Lower bounds from smaller clusters, for charges (−2, −1, +3, +2, −2) of masses (10, 5, 2, 1, 1) in a plane

Five point charges move in a continuous plane, with H = Σ pᵢ²/2mᵢ + Σᵢ<ⱼ qᵢqⱼ/rᵢⱼ and ħ = 1. Particles 1 to 5 have charges −2, −1, +3, +2, −2 and masses 10, 5, 2, 1, 1. E is the bottom of the spectrum, at zero total momentum. Labels such as 13 name groups of particles. Bound E by splitting H.

Bounds are rounded outwards (lower ones down, upper ones up). Gaps, and percentages of them, come from the printed numbers.

If H is split into pieces, E is at least the sum of their ground energies. An attraction −g/r with kinetic energy νk²/2, where the momentum k is conjugate to the separation, has the ground energy −2g²/ν. An isolated pair has ν = 1/mᵢ + 1/mⱼ:
attracting pairs | g | ν | energy alone
13 | 6 | 0.6 | −120
14 | 4 | 1.1 | −29.09
23 | 3 | 0.7 | −180/7
24 | 2 | 1.2 | −20/3
35 | 6 | 1.5 | −48
45 | 4 | 2 | −16

Drop the repulsions (12, 15, 25, 34) and divide each particle's kinetic energy equally among its attractions. Rounded down, the pairs get ν₁₃ = 0.2166; ν₁₄ = 0.3833; ν₂₃ = 4/15; ν₂₄ = 13/30; ν₃₅ = 2/3; ν₄₅ = 5/6, so E ≥ −2[36/0.2166 + 16/0.3833 + 9/(4/15) + 4/(13/30) + 36/(2/3) + 16/(5/6)] ≥ −648.26. Better, particle 1 gives all to 13; 2 gives all to 23; 3 gives 0.87 to 13 and 0.13 to 23; 4 gives 0.5 to 14, 0.25 to 24 and 0.25 to 45; 5 gives 0.75 to 35 and 0.25 to 45. Then ν₁₃ = 0.535; ν₁₄ = ν₄₅ = 0.5; ν₂₃ = 0.265; ν₂₄ = 0.25; ν₃₅ = 0.75, and E ≥ −2[36/0.535 + 2 × 16/0.5 + 9/0.265 + 4/0.25 + 36/0.75] ≥ −458.51.

At zero total momentum p₁ can be eliminated, and any combination Σcₙpₙ with cⱼ − cᵢ = 1 (and c₁ = 0) is conjugate to the separation of i and j. A semidefinite program picks
k₁₃ = 0.334p₂ + p₃ + 0.217p₄ + 0.404p₅, ν₁₃ = 0.533
k₁₄ = 0.143p₂ + 0.061p₃ + p₄ + 0.202p₅, ν₁₄ = 0.668
k₂₃ = −0.695p₂ + 0.305p₃ − 0.132p₄ − 0.008p₅, ν₂₃ = 0.394
k₂₄ = −0.308p₂ − 0.027p₃ + 0.692p₄ + 0.067p₅, ν₂₄ = 0.372
k₃₅ = 0.022p₂ − 0.153p₃ + 0.128p₄ + 0.847p₅, ν₃₅ = 1.053
k₄₅ = −0.014p₂ + 0.032p₃ − 0.485p₄ + 0.515p₅, ν₄₅ = 0.857
To three decimals, Σνk² is 0.299p₂² + 0.598p₃² + 1.097p₄² + 1.099p₅² + 0.199p₂·p₃ + 0.2p₂·p₄ + 0.198p₂·p₅ + 0.199p₃·p₄ + 0.199p₃·p₅ + 0.199p₄·p₅, and twice the kinetic energy is 0.3p₂² + 0.6p₃² + 1.1p₄² + 1.1p₅² + 0.2p₂·p₃ + 0.2p₂·p₄ + 0.2p₂·p₅ + 0.2p₃·p₄ + 0.2p₃·p₅ + 0.2p₄·p₅. Unrounded, the latter minus the former is positive semidefinite. So E ≥ −2[36/0.533 + 16/0.668 + 9/0.394 + 4/0.372 + 36/1.053 + 16/0.857] ≥ −355.90.

A triple can also keep part of a repulsion. Each takes a positive part of the kinetic form, which fixes its three ν (rounded here, with their shares of the isolated values; the rest of each is spent in triples that lack that pair). Its energy is at least inf (hφ)/φ for its Hamiltonian h and any φ > 0 (Barta). Here log φ is a polynomial of 255 terms in compactified distances, and Bernstein expansions verify the infimum. With optimized shares:
134: potential −2.58/r₁₃ − 4/r₁₄ + 4.14/r₃₄, with ν₁₃ = 0.2521 (42%), ν₁₄ = 0.5998 (55%), ν₃₄ = 0.4624 (31%). Its pair 14 alone would have −53.35, and the triple is above −54.291.
234: potential −0.3/r₂₃ − 0.56/r₂₄ + 0.48/r₃₄, with ν₂₃ = 0.05798 (8.3%), ν₂₄ = 0.15945 (13%), ν₃₄ = 0.03761 (2.5%). Its pair 24 alone would have −3.934, and the triple is above −3.998.
123: potential −1.26/r₁₃ − 2.61/r₂₃ + 2/r₁₂, with ν₁₃ = 0.1301 (22%), ν₂₃ = 0.4356 (62%), ν₁₂ = 0.1384 (46%). Its pair 23 alone would have −31.28, and the triple is above −32.368.
135: potential −2.16/r₁₃ − 4.74/r₃₅ + 4/r₁₅, with ν₁₃ = 0.2151 (36%), ν₃₅ = 0.9198 (61%), ν₁₅ = 0.4345 (40%). Its pair 35 alone would have −48.85, and the triple is above −49.660.
235: potential −0.09/r₂₃ − 0.12/r₃₅ + 0.12/r₂₅, with ν₂₃ = 0.01644 (2.3%), ν₃₅ = 0.02606 (1.7%), ν₂₅ = 0.01074 (0.90%). Its pair 35 alone would have −1.105, and the triple is above −1.132.
245: potential −1.44/r₂₄ − 2.16/r₄₅ + 1.88/r₂₅, with ν₂₄ = 0.4728 (39%), ν₄₅ = 0.7608 (38%), ν₂₅ = 0.0763 (6.4%). Its pair 45 alone would have −12.26, and the triple is above −13.011.
345: potential −1.14/r₃₅ − 1.84/r₄₅ + 1.38/r₃₄, with ν₃₅ = 0.3680 (25%), ν₄₅ = 0.6734 (34%), ν₃₄ = 0.0783 (5.2%). Its pair 45 alone would have −10.06, and the triple is above −12.377, by a smaller φ of 71 terms.
No attraction goes to 124 or 145. So E ≥ −54.291 − 3.998 − 32.368 − 49.660 − 1.132 − 13.011 − 12.377 ≥ −166.84.

From above, 300 correlated Gaussians give E ≤ −145.04, in ball arithmetic. Relative to that energy:
pieces | E ≥ | gap | seconds
pairs, equal shares | −648.26 | 347% | –
pairs, tuned shares | −458.51 | 216% | –
pairs, mixed momenta | −355.90 | 145% | 0.05
triples | −166.84 | 15% | 500
Thus −166.84 ≤ E ≤ −145.04, from the row for triples. Triples close 90% of the gap that pairs leave.

The rest is uncertified. The triples' own trial energies add up to −163.16, so up to about 17% of their gap comes from bounding them, and the rest from the splitting. With the repulsions dropped, the best triples would give about −340. In the Gaussian state the repulsion is 19.8 (12), 23.4 (15), 8.96 (25) and 28.7 (34), or 38% of the pairs' gap of 210.86. Each triple's mean in that state exceeds its bound. The last column is the loss, relative to |E|, of the best splitting without that triple and its copies.
triple | mean | excess, over all copies | loss without it
134 | −49.785 | 4.506 | 17%
234 | −2.582 | 1.416 | under 0.5%
123 | −29.054 | 3.314 | 18%
135 | −45.206 | 4.454 | 24%
235 | −0.738 | 0.394 | under 0.5%
245 | −9.026 | 3.985 | 4.4%
345 | −8.650 | 3.727 | 3.5%

The relaxations' optimal ⟨1/r⟩, beside the Gaussian state's:
pairs | coupling | pairs' optimum | triples' optimum | Gaussians
12 | +2 | dropped | 9.9 | 9.89
13 | −6 | 45.0 | 34 | 39.0
14 | −4 | 24.0 | 9.8 | 5.31
15 | +4 | dropped | 6.8 | 5.85
23 | −3 | 30.5 | 16 | 11.3
24 | −2 | 21.5 | 9.8 | 5.57
25 | +2 | dropped | 4.3 | 4.48
34 | +6 | dropped | 4.9 | 4.78
35 | −6 | 22.8 | 11 | 6.61
45 | −4 | 18.7 | 9.0 | 7.73